Grand potential of free fermions on the simple cubic lattice with third neighbours at T = 1

The infinite simple cubic lattice with third neighbours has a site at each integer (r₁,r₂,r₃). Sites that differ by (1,0,0), (0,1,0) or (0,0,1) share a bond of type 1, and those that differ by (1,−1,−1), (1,−1,1), (1,1,−1) or (1,1,1) share a bond of type 2. Spinless fermions hop with the one-particle matrix h, whose elements are −3 on type 1 and −1 on type 2, with site energies 1 measured from the chemical potential. With Boltzmann's constant 1, bound W = 1/2 − T ln 2 − Ω, where Ω is the grand potential per site.

Bounds are rounded outwards (lower ones down, upper ones up), and the gaps between them come from the printed numbers.

Over h's eigenvalues ε, Ω = ⟨ε⟩/2 − T⟨ln 2cosh(ε/2T)⟩. So W is the mean of g(x) = ln cosh((1/2)√x) over the spectrum of x = h². As a sum of T ln(1 + x/ν²) over Matsubara frequencies ν, g has derivatives of alternating sign. The largest absolute row sum of h is 27, so x ≤ 729.

Summing the squares in a row of hᵏ gives the diagonal of h²ᵏ.
h²: 6×3² + 9×1² = 63; h⁴: 63² + 12×30² + 6×13² + 30×6² + 20×2² + 8×1² = 16951; h⁶: 6×738² + 8×435² + 24×243² + 187² + 12×90² + 24×81² + 6×63² + 6×39² + 24×36² + 48×18² + 24×9² + 12×6² + 32×3² + 8×1² = 6570741.

For k = 0, 1, …, the moments mₖ = ⟨xᵏ⟩ begin 1, 63, 16951, 6570741, 3001682727, 1508021434393. The means of (729 − x)xᵏ begin 666, 28976, 5786538, 1788387462, 680205273590.

A Gauss, Radau or Lobatto rule replaces the spectrum by a few weighted nodes with the same moments up to order K, fixing none, one or both ends of x's range as nodes. The others are the roots of a polynomial that is orthogonal under the weight which vanishes at those ends. The rule integrates a Hermite interpolant of g, whose remainder has one sign, so rules with a node at 0 give lower bounds and the others upper bounds.
K = 1: Lobatto gives (74/81) g(0) + (7/81) g(729), so W ≥ 1.106.
   Gauss gives g(63), so W ≤ 3.276.
K = 2: Radau gives 0.76585 g(0) + 0.23415 g(16951/63), so W ≥ 1.758.
   Radau gives 0.97156 g(43.508) + 0.02844 g(729) ≈ 2.5321 + 0.3642, so W ≤ 2.897.
K = 3: Lobatto gives 0.7145 g(0) + 0.27413 g(199.70) + 0.01132 g(729) ≈ 0 + 1.7469 + 0.1450, so W ≥ 1.891.
   Gauss, from the roots of 6491x² − 2751414x + 63310141, gives 0.89712 g(24.416) + 0.10288 g(399.46) ≈ 1.601 + 0.957, so W ≤ 2.558.
K = 4: Radau, from the roots of x² − 613.85x + 60866, gives 0.6431 g(0) + 0.3059 g(124.3) + 0.05101 g(489.5) ≈ 0 + 1.493 + 0.529, so W ≥ 2.022.
   Radau, from the roots of x² − 339.5x + 6083, gives 0.8617 g(18.98) + 0.1326 g(320.5) + 0.005670 g(729) ≈ 1.291 + 1.095 + 0.073, so W ≤ 2.459.

Gaps are relative to the last row's midpoint, W ≈ 2.21, and some odd K are skipped.
K | W ≥ | W ≤ | gap/W
5 | 2.071 | 2.364 | 13%
6 | 2.118 | 2.323 | 9.3%
7 | 2.142 | 2.287 | 6.6%
8 | 2.162 | 2.267 | 4.8%
10 | 2.185 | 2.242 | 2.6%
12 | 2.197 | 2.229 | 1.4%
14 | 2.204 | 2.222 | 0.81%
These rules and 14 exact moments took 0.2 s. The high-temperature series begins with about 7.8750 − 88.286 + 2281.5 − 79099 ≈ −76898, with growing terms. At K = 8, knowing only x ≤ 1458 gives W ≤ 2.280, and having no ceiling W ≤ 2.287, which multiply the gap by 1.1 and 1.2.

Now reverse the hopping's sign on the (0,1,0) and (1,1,1) bonds.
h²: 6×3² + 9×1² = 63; h⁴: 63² + 6×18² + 6×9² + 36×6² + 20×2² + 8×1² = 7783; h⁶: 6×378² + 2×261² + 187² + 18×63² + 6×54² + 12×45² + 12×30² + 24×27² + 12×24² + 54×18² + 36×9² + 12×6² + 32×3² + 8×1² = 1198101.
The moments become 1, 63, 7783, 1198101, 207043047, 38459433913, …, first differing at m₂. With the same K for both models, it takes K = 4 to prove that this lowers Ω, by W ≥ 2.682 against the old bound, W ≤ 2.459.